Stability against breakup of an exciton on a neutral donor with hole mass 8 and electron mass 1 in a plane

Four point charges move in a continuous plane, with H = Σ pᵢ²/2mᵢ + Σᵢ<ⱼ qᵢqⱼ/rᵢⱼ and ħ = 1. Particles 1 to 4 have charges +1, +1, −1, −1 and masses ∞, 8, 1, 1. E is the bottom of the spectrum, with identical particles symmetric in space. Labels such as 13 name groups of particles. Is there a bound state, and by how much?

All bounds are rounded outwards (lower ones down, upper ones up), with T and the required −V rounded up. Percentages come from the printed numbers and, except the first trial function's, are rounded down.

By the HVZ theorem the continuum starts at the lowest breakup into two fragments. A trial energy proves binding only against lower bounds on those. A fragment with no attraction counts as 0, and a pair with attraction −g/r and ν = 1/mᵢ + 1/mⱼ has −2g²/ν. Triples are bounded below by a verified local energy (Barta) or by their pairs. Upper bounds come from Gaussians or from their own breakups. Rounded outwards:
13, 14: g = 1, ν = 1, energy −2
23, 24: g = 1, ν = 1.125, energy [−1.7778, −1.7777]
123, 124: [−2.3849, −2.3576], at least 17% below its pair 13
134: [−2.2576, −2.2402], at least 12% below its pair 13
234: [−1.9989, −1.9833], at least 11% below its pair 23

The breakups, up to symmetry, are:
fragments | their charges | energy
13 + 24 | 0, 0 | [−3.7778, −3.7777]
123 + 4 | +1, −1 | [−2.3849, −2.3576]
134 + 2 | −1, +1 | [−2.2576, −2.2402]
234 + 1 | −1, +1 | [−1.9989, −1.9833]
12 + 34 | +2, −2 | 0
The lowest is 13 + 24.

A first trial function is exp(−Σ aᵢⱼrᵢⱼ²), with a₁₃ = a₁₄ = 0.69, a₂₃ = a₂₄ = 0.52 and the rest zero. Its kinetic energy is Σaν ≈ (2 × 0.69 × 1 + 2 × 0.52 × 1.125) ≈ 2.55. Each ⟨1/r⟩ is √(2π/Ω), where Ω is the pair's resistance in a network of conductances aᵢⱼ: Ω₁₂ = 1.686, Ω₁₃ = Ω₁₄ = 1.138, Ω₂₃ = Ω₂₄ = 1.375, Ω₃₄ = 1.653. The potential energy is 1.930 − 2 × 2.350 − 2 × 2.138 + 1.950 ≈ −5.10. The total, about −2.55, is 33% short of −3.7778.

Sums of such Gaussians, symmetrized and with every aᵢⱼ locally optimized as a random search adds terms, under a growing cap on their widths, give in ball arithmetic the upper bounds U. Margins are relative, and rounded down.
Gaussians | U | margin below −3.7778 | seconds
1 | −3.10 | −18.0% | 0.07
3 | −3.84 | 1.64% | 0.2
8 | −4.36 | 15.4% | 0.5
20 | −4.4662 | 18.2% | 1.8
60 | −4.4876 | 18.7% | 4.3
200 | −4.4893 | 18.8% | 16

U first passes −3.7778 with three Gaussians. The system is bound, by at least 0.711. A separate splitting of H into triples gives E ≥ −5.651, so the binding energy is at most 1.88.

In the last trial state (⟨1/r⟩ is rounded so as to raise the energy, and ⟨r⟩ is uncertified):
pairs | qᵢqⱼ | ⟨1/r⟩ | ⟨r⟩ | ⟨r⟩ of the pair alone
12 | +1 | 1.9997 | 0.614 | –
13, 14 | −1 | 3.3660 | 0.578 | 0.500
23, 24 | −1 | 3.0680 | 0.620 | 0.563
34 | +1 | 1.8899 | 0.830 | –
Its potential energy is thus V ≤ −8.9784, and its kinetic energy is found to be T ≤ 3.2576/m₂ + 2.0411/m₃ + 2.0411/m₄. For other masses the same state, best dilated, gives E ≤ −V²/(4T). That proves binding if it's below each breakup whose fragments don't have opposite charges, since a 1/r tail binds any that do. For example:
change | T | E ≤ | those breakups ≥ | verdict
m₂ × 0.5 | 4.8966 | −4.115 | −3.600 (13 + 24) | bound
m₂ × 0.9 | 4.5347 | −4.444 | −3.757 (13 + 24) | bound
m₂ × 1.1 | 4.4524 | −4.526 | −3.796 (13 + 24) | bound
m₂ × 2 | 4.2858 | −4.702 | −3.883 (13 + 24) | bound
m₃ × 0.5 | 6.5305 | −3.085 | −2.942 (14 + 23) | bound
m₃ × 0.9 | 4.7162 | −4.273 | −3.618 (14 + 23) | bound
m₃ × 1.1 | 4.3039 | −4.682 | −3.978 (13 + 24) | bound
m₃ × 2 | 3.4689 | −5.809 | −5.778 (13 + 24) | bound
m₃ and m₄ × 0.5 | 8.5716 | −2.351 | −1.942 (13 + 24) | bound
m₃ and m₄ × 0.9 | 4.9430 | −4.077 | −3.418 (13 + 24) | bound
m₃ and m₄ × 1.1 | 4.1183 | −4.893 | −4.135 (13 + 24) | bound
m₃ and m₄ × 2 | 2.4483 | −8.231 | −7.200 (13 + 24) | bound
At the original masses it's enough that −V ≥ 8.2366 > √(4 × 4.4894 × 3.7778). The repulsions add up to at most 3.890 and can only raise thresholds, so they could all be 19% stronger.